Band bottom of a rhombohedral array of quantum dots with space group R3̄m

A particle in the infinite continuum has H = −∇²/(4π²) + V. The cell is spanned by two unit vectors 120° apart and a perpendicular one of length 2, with extra translations (2/3, 1/3, 1/3) and (1/3, 2/3, 2/3). With centres in fractional coordinates, V = −1 in a ball of radius 0.27 centred at (0, 0, 1/2); V = −1 in balls of radius 0.19 centred at (0, 0, 1/6) and (0, 0, 5/6); and V = 0 elsewhere. Bound its least energy E₀.

Bounds are rounded outwards (lower ones down, upper ones up), and each term in a sum's upper bound is rounded up. Percentage widths come from the printed numbers.

The balls fill f = 3×(4π/3)×0.27³/(2×√3/2) ≈ 0.142804 and 6×(4π/3)×0.19³/(2×√3/2) ≈ 0.099527 of the cell. So ⟨V⟩ ≈ −0.242331, its variance is σ² ≈ 0.1836, and −1 ≤ E₀ ≤ −0.2423. Wave vectors are listed in the reciprocal basis, so exp(2πi G·r) is periodic for integers G = (h, j, l) with j + l − h divisible by 3, and |G|² = (4/3)[h² + hj + j² + 0.1875l²]. The ground state is periodic, and every wave but the constant has kinetic energy t = |G|² ≥ 19/12. Temple's bound is ⟨V⟩ − σ²/(19/12 − 1 − ⟨V⟩) ≥ −0.465. Capping all those t at 19/12 lowers H to 19/12 + V minus 19/12 times the projector on the constant. So E is a lower bound if 19/12 + V − E is positive, with harmonic mean at least 19/12. At E = −0.393 that mean is 1/(0.142804/(19/12 − 0.607) + 0.099527/(19/12 − 0.607) + 0.757669/(19/12 + 0.393)) ≈ 1.58334.

The Fourier coefficients are V(G) = Σ V f F S, where F = 3(sin x − x cos x)/x³ at x = 2π|G| × radius, and S is the mean of exp(−2πi G·r) over the centres. Let w sum |V(G)|² over a set of equivalent G, so that by Parseval the w total σ². Off the constant, H ≥ t − 1, so by the Schur complement any E below 7/12 with Σ w/(t − 1 − E) ≤ ⟨V⟩ − E is a lower bound. Try E = −0.3127, with F and w calculated from unrounded values:

G | count | t | x | F | S | w | w/(t − 0.6873) ≤
(1, 0, 1) | 6 | 19/12 | 2.13, 1.50 | 0.613, 0.792 | −1, 0.5 | 0.013864 | 0.01548
(0, 0, 3) | 2 | 2.25 | 2.54, 1.79 | 0.486, 0.714 | −1, −1 | 0.03942 | 0.02523
(0, 1, 2) | 6 | 7/3 | 2.59, 1.82 | 0.471, 0.705 | 1, −0.5 | 0.00622 | 0.00378
(1, 1, 0) | 6 | 4 | 3.39, 2.39 | 0.233, 0.535 | 1, 1 | 0.04491 | 0.01356
(1, 0, 4) | 6 | 16/3 | 3.92, 2.76 | 0.105, 0.420 | 1, −0.5 | 0.000213 | 0.00005
(0, 2, 1) | 6 | 67/12 | 4.01, 2.82 | 0.085, 0.400 | −1, 0.5 | 0.000358 | 0.00008
(1, 1, 3) | 12 | 6.25 | 4.24, 2.98 | 0.041, 0.350 | −1, −1 | 0.01985 | 0.00357
(2, 0, 2) | 6 | 19/3 | 4.27, 3.00 | 0.036, 0.344 | 1, −0.5 | 0.000869 | 0.00016

The remaining 0.0579, or 32% of σ², has t ≥ 91/12 and adds at most 0.00840. The total, 0.07031, is under ⟨V⟩ − E ≥ 0.07036, so E₀ ≥ −0.3127, which beats −0.393.

Now keep all waves below t = Λ, and write [g] for a function's matrix in them. Schur's bound subtracts ([V²] − [V]²)/(Λ − 1 − E) from [V]. Capping the kinetic energy at Λ replaces [V] by [1/(Λ + V − E)]⁻¹ − Λ + E, since a positive g is at least [1/g]⁻¹. Either way, E is a lower bound if t plus that matrix has no eigenvalue below E.

waves | Λ | Ritz (upper) | Schur | capped | width/(⟨V⟩ − E₀) | time
1 | 19/12 | −0.24 | −0.43 | −0.40 | 296% | 3 ms
15 | 4 | −0.276 | −0.319 | −0.314 | 70% | 4 ms
51 | 91/12 | −0.2938 | −0.3030 | −0.3026 | 16% | 7 ms
155 | 16 | −0.2957 | −0.2986 | −0.2985 | 5.2% | 30 ms
391 | 30.25 | −0.2962 | −0.2973 | −0.2973 | 2.0% | 0.2 s
999 | 667/12 | −0.29640 | −0.29686 | −0.29686 | 0.85% | 2.4 s

So −0.29686 ≤ E₀ ≤ −0.29640. The table's percentages take ⟨V⟩ − E₀ as 0.054069. From 155 waves on, the width falls about as Λ^−1.5. The Ritz state has kinetic energy 0.063, and 25% and 11% of its weight in the two sets of balls, which fill 14% and 10%.

Second-order perturbation theory has Σw/t ≈ 0.00876 + 0.01752 + 0.00267 + 0.01123 + 0.00004 + 0.00006 + 0.00318 + 0.00014, plus at most 0.00764. Its energy, in [−0.2936, −0.2859], is provably too high.

At other strengths:

V scaled by | ⟨V⟩ | capped, one wave | E₀ from 391 waves
−1 | 0.2423 | 0.1582 | [0.20222, 0.20302]
0.25 | −0.0606 | −0.0685 | [−0.06363, −0.06356]
1 | −0.2423 | −0.3930 | [−0.2973, −0.2962]
4 | −0.9693 | −2.9389 | [−2.124, −2.109]